Sums of squares for a spin-½ chain with XYY, YYX, XZ, ZX and ZZ terms

Each site n ∈ ℤ has a spin ½, with Pauli matrices Xₙ, Yₙ, Zₙ, and

H = Σₙ [XₙYₙ₊₁Yₙ₊₂ + YₙYₙ₊₁Xₙ₊₂ − XₙZₙ₊₁ − ZₙXₙ₊₁ + 0.5 ZₙZₙ₊₁].

Bound the ground-state energy per site, e, by writing H as a constant plus squares.

Bounds are rounded outwards (lower ones down, upper ones up), but values after ≈ are rounded to the nearest. Gaps come from the printed numbers.

Term by term, e ≥ −4.5. Anticommuting terms do better, with a term shared among its translates where that helps: (−0.5X₁Z₂ + 0.5Z₁Z₂ + X₂Y₃Y₄ − 0.5X₂Z₃)² = 1.75 and (0.5Y₁Y₂X₃ + 0.5Y₂Y₃X₄ − Z₃X₄)² = 1.5, so e ≥ −√1.75 − √1.5 ≥ −2.548.

A square A†A has a nonnegative mean, and a Pauli string's lies in [−1, 1]. Write ≃ for equality once summed over translates.
A = 3 − Z₂X₃ − Z₃X₄ + Z₃Z₄ + 2Y₁Y₂X₃ has A†A = 16 − 6Z₂X₃ − 6Z₃X₄ + 6Z₃Z₄ + 12Y₁Y₂X₃ ≃ 16 − 12Z₁X₂ + 6Z₁Z₂ + 12Y₁Y₂X₃.
B = 3 − 2X₁Z₂ − X₂Z₃ + X₁Y₂Y₃ + 2X₂Y₃Y₄ has B†B = 19 − 12X₁Z₂ − 6X₂Z₃ + 6X₁Y₂Y₃ − 2X₁Z₂X₃ + 12X₂Y₃Y₄ ≃ 19 − 18X₁Z₂ + 18X₁Y₂Y₃ − 2X₁Z₂X₃.
The summand of H is then ≃ (1/12) A†A + (1/18) B†B − 43/18 + (1/9) X₁Z₂X₃, so e ≥ −43/18 − 1/9 = −5/2 ≈ −2.5000.

A better choice:
C = 11 − 3X₂Z₃ + 2Z₂Z₃ − 6X₃Z₄ + 3X₁Y₂Y₃ + 6X₃Y₄Y₅ has C†C = 215 − 66X₂Z₃ + 44Z₂Z₃ − 132X₃Z₄ − 12X₁X₂X₃ + 66X₁Y₂Y₃ − 18X₁Z₂X₃ + 132X₃Y₄Y₅ ≃ 215 − 198X₁Z₂ + 44Z₁Z₂ − 12X₁X₂X₃ + 198X₁Y₂Y₃ − 18X₁Z₂X₃.
D = 11 − 6Z₂X₃ − 7Z₃X₄ + 4Z₃Z₄ + 6Y₁Y₂X₃ − Y₃Y₄X₅ has D†D = 259 − 132Z₂X₃ − 154Z₃X₄ + 88Z₃Z₄ + 132Y₁Y₂X₃ + 8X₃X₄X₅ + 14X₃Z₄X₅ − 22Y₃Y₄X₅ ≃ 259 − 286Z₁X₂ + 88Z₁Z₂ + 8X₁X₂X₃ + 14X₁Z₂X₃ + 110Y₁Y₂X₃.
E = 11 − Z₂Z₃ + 7Y₁Y₂X₃ + 7Y₂Y₃X₄ + 6Y₃Y₄X₅ has E†E = 256 − 22Z₂Z₃ − 14Y₁X₂Y₃ + 154Y₁Y₂X₃ + 14X₂X₃X₄ + 154Y₂Y₃X₄ + 132Y₃Y₄X₅ ≃ 256 − 22Z₁Z₂ + 14X₁X₂X₃ − 14Y₁X₂Y₃ + 440Y₁Y₂X₃.
F = X₂Z₃ − Z₂Z₃ + X₁Y₂Y₃ has F†F = 3 + 2X₁X₂X₃ + 2X₁Z₂X₃.
The summand of H is then ≃ 0.00505 C†C + 0.0035 D†D + 0.0014 E†E + 0.007 F†F − 2.37165 − 0.0001 X₁Z₂ + 0.001 Z₁X₂ + 0.0006 Z₁Z₂ − 0.001 X₁X₂X₃ + 0.0001 X₁Y₂Y₃ + 0.0279 X₁Z₂X₃ + 0.0196 Y₁X₂Y₃ − 0.001 Y₁Y₂X₃, so e ≥ −2.42295, after subtracting the sizes of the leftover strings.

Matrix-product states of bond dimension χ give e ≤ −2.045 (χ = 2), −2.067 (χ = 4) and −2.070 (χ = 8 to 32). From its unrounded means, the best has ⟨C†C⟩ = 23.6, ⟨D†D⟩ = 28.6, ⟨E†E⟩ = 61.2 and ⟨F†F⟩ = 1.6. With their weights these contribute 0.119 + 0.100 + 0.086 + 0.011 = 0.316 to its excess of about 0.353 over −2.42295, and the leftover strings the rest. The best product state found has −1.281, which puts the correlation energy at about 0.789. Gaps to −2.070 below are fractions of that.

A semidefinite program finds the best squares built from all strings, of limited length, in a window of sites, with leftover terms of H bounded by their size:

most factors | most sites spanned | window | strings | e ≥ | gap | time
1 | 1 | 4 | 13 | −4.062 | 252% | 0.02 s
1 | 1 | 12 | 37 | −4.062 | 252% | 0.03 s
2 | 2 | 4 | 40 | −2.283 | 27% | 0.03 s
2 | 2 | 10 | 112 | −2.212 | 18% | 0.5 s
2 | 3 | 6 | 100 | −2.126 | 7.1% | 0.3 s
3 | 3 | 4 | 112 | −2.167 | 12% | 0.2 s
3 | 3 | 6 | 208 | −2.113 | 5.4% | 3 s
2 | 3 | 10 | 184 | −2.107 | 4.7% | 3 s

So −2.107 ≤ e ≤ −2.070. The lower bound comes from the row (2, 3, 10), by a separate certificate that is not printed. The row (2, 3, 6) falls from −2.126 to −2.150 when the squares may not use Yₙ anywhere, −2.141 without Xₙ, −2.140 without XₙYₙ₊₁, −2.140 without YₙXₙ₊₁, −2.134 without YₙZₙ₊₁, −2.134 without ZₙYₙ₊₁, −2.133 without XₙZₙ₊₁ and −2.133 without ZₙXₙ₊₁. Other strings, which it uses no more than these, were not tested.

uncertified mean | best row's optimum | trial state
XₙYₙ₊₁Yₙ₊₂ | −0.477 | −0.446
YₙYₙ₊₁Xₙ₊₂ | −0.477 | −0.446
XₙZₙ₊₁ | 0.517 | 0.542
ZₙXₙ₊₁ | 0.517 | 0.542
ZₙZₙ₊₁ | −0.236 | −0.190
XₙXₙ₊₁Xₙ₊₂ | −0.084 | −0.065
XₙZₙ₊₁Xₙ₊₂ | −0.594 | −0.651
YₙXₙ₊₁Yₙ₊₂ | 0.191 | 0.141